Ground-state positivity for a compass model in a field on a star with four arms

Each site has a spin ½ with Pauli matrices X, Y, Z, and a string is a product of these. Without a trial state, bound ⟨O⟩ from below in every ground state, for
  (a) H = −Z₁Z₂ − Y₁Y₃ − X₁X₄ − X₁X₅ − Z₁ − Z₂ − Z₃ − Z₄ − Z₅
    O = Z₁Z₂
  (b) H = −X₁X₂ − Z₁Z₃ − X₁X₄ − Y₁Y₅ − 2X₁ − X₂ − X₃ − X₄ − X₅
    O = X₁X₂
  (c) H = Y₁Y₂ − X₁X₃ − X₁X₄ − Z₁Z₅ − Z₁ − Z₂ − Z₃ − Z₄ − Z₅
    O = Z₄

Lower bounds are rounded down. Percentages come from the rounded numbers as printed.

(a) No operator A can lower a ground state's energy E₀, so ⟨A†[H, A]⟩ = ⟨A†(H − E₀)A⟩ ≥ 0. Write Re for the Hermitian part. Squares have nonnegative means in any state. A commutator with H has mean 0 in any eigenstate. Take
  A₁ = 10Y₁ − 11iX₁Z₂ + Y₃ − iX₁
    [H, A₁] = 20iX₁Z₂ − 24Y₁ + 22Z₁Z₂Y₃ − 24Y₁Z₂ − 20iZ₁X₄ − 20iZ₁X₅ + 20iX₁ + 2iX₃ + 2Z₁Y₃
    Re(A₁†[H, A₁]) = −480 + 510Z₁Z₂ − 480Z₂ + 220Y₁Y₃ + 200X₁X₄ + 200X₁X₅ + 490Z₁ + 20Y₁Z₂Y₃ + 2Z₃ − 22X₁Z₂X₃ − 2X₁X₃
  A₂ = X₂ + iY₂
    [H, A₂] = −2iZ₁Y₂ − 2Z₁X₂ − 2iY₂ − 2X₂
    Re(A₂†[H, A₂]) = −4 + 4Z₁Z₂ − 4Z₁ + 4Z₂
  A₃ = 5 − 3Z₁Z₂ − 2Y₁Y₃ − 2X₁X₄ − 2X₁X₅
    A₃² = 46 − 30Z₁Z₂ − 20Y₁Y₃ − 20X₁X₄ − 20X₁X₅ + 8X₄X₅
  i[H, X₁Z₂Y₃]/2 = Y₁Y₃ − Z₁Z₂ + Y₁Z₂Y₃ − X₁Z₂X₃, whose mean is 0
Let W = Re(A₁†[H, A₁]) + 122Re(A₂†[H, A₂]) + 10A₃² − 20(i[H, X₁Z₂Y₃]/2), and compare it with O term by term:
operator | coefficient in W | in 718·O
Z₁Z₂ | 510 + 122·4 + 10·(−30) − 20·(−1) = 718 | 718
Z₂ | −480 + 122·4 = 8 | 0
Y₁Y₃ | 220 + 10·(−20) − 20 = 0 | 0
X₁X₄ | 200 + 10·(−20) = 0 | 0
X₁X₅ | 200 + 10·(−20) = 0 | 0
Z₁ | 490 + 122·(−4) = 2 | 0
Y₁Z₂Y₃ | 20 − 20 = 0 | 0
Z₃ | 2 | 0
X₁Z₂X₃ | −22 − 20·(−1) = −2 | 0
X₁X₃ | −2 | 0
X₄X₅ | 10·8 = 80 | 0
1 | −480 + 122·(−4) + 10·46 = −508 | 0
So 718·O = W + 508 − 8Z₂ − 2Z₁ − 2Z₃ + 2X₁Z₂X₃ + 2X₁X₃ − 80X₄X₅. As ⟨W⟩ ≥ 0 and no string's mean exceeds 1 in size, ⟨O⟩ ≥ (508 − 8 − 2 − 2 − 2 − 2 − 80)/718 = 206/359 ≥ 0.5738.

Numerically (uncertified) the mean is 0.855, of which the bound proves 67%.

(b) Take
  A₁ = Z₁ − iY₁X₂
    [H, A₁] = 2iY₁X₂ − 2Z₁ + 2X₁X₂Z₃ + 2iY₁X₄ − 2Z₁X₂X₄ − 2iX₁Y₅ + 4iY₁ − 4Z₁X₂
    Re(A₁†[H, A₁]) = −4 + 4X₁X₂ + 4X₁X₄ − 4X₂X₄ + 8X₁ − 8X₂ + 2Z₁Z₃ + 2Y₁Y₅
  A₂ = Z₂ − iY₂
    [H, A₂] = 2iX₁Y₂ − 2X₁Z₂ + 2iY₂ − 2Z₂
    Re(A₂†[H, A₂]) = −4 + 4X₁X₂ − 4X₁ + 4X₂
  A₃ = 3 − 4X₁X₂ + Z₁Z₃ − X₁X₄ + Y₁Y₅ − 2iY₁X₂Z₃ + 2X₂X₄ + 2iZ₁X₂Y₅
    A₃†A₃ = 40 − 36X₁X₂ − 10Z₁Z₃ − 22X₁X₄ − 10Y₁Y₅ + 20X₂X₄
Let W = 5Re(A₁†[H, A₁]) + 10Re(A₂†[H, A₂]) + A₃†A₃:
operator | in W | in 24·O
X₁X₂ | 5·4 + 10·4 − 36 = 24 | 24
X₁X₄ | 5·4 − 22 = −2 | 0
X₂X₄ | 5·(−4) + 20 = 0 | 0
X₁ | 5·8 + 10·(−4) = 0 | 0
X₂ | 5·(−8) + 10·4 = 0 | 0
Z₁Z₃ | 5·2 − 10 = 0 | 0
Y₁Y₅ | 5·2 − 10 = 0 | 0
1 | 5·(−4) + 10·(−4) + 40 = −20 | 0
So 24·O = W + 20 + 2X₁X₄. Thus ⟨O⟩ ≥ (20 − 2)/24 = 3/4 = 0.75.

Numerically the mean is 0.962, of which the bound proves 78%.

(c) Take
  A₁ = 3Y₄ − 4iX₄
    [H, A₁] = −6iX₁Z₄ + 6iX₄ − 8Y₄
    Re(A₁†[H, A₁]) = −48 + 18X₁X₄ + 50Z₄
  A₂ = 3Y₄ − 2iX₄ + 2iX₁Z₄
    A₂†A₂ = 17 − 12Z₄ − 12X₁X₄
Let W = 2Re(A₁†[H, A₁]) + 3A₂†A₂:
operator | in W | in 64·O
Z₄ | 2·50 + 3·(−12) = 64 | 64
X₁X₄ | 2·18 + 3·(−12) = 0 | 0
1 | 2·(−48) + 3·17 = −45 | 0
So 64·O = W + 45. As ⟨W⟩ ≥ 0, ⟨O⟩ ≥ 45/64 ≥ 0.7031.

Numerically the mean is 0.939, of which the bound proves 75%.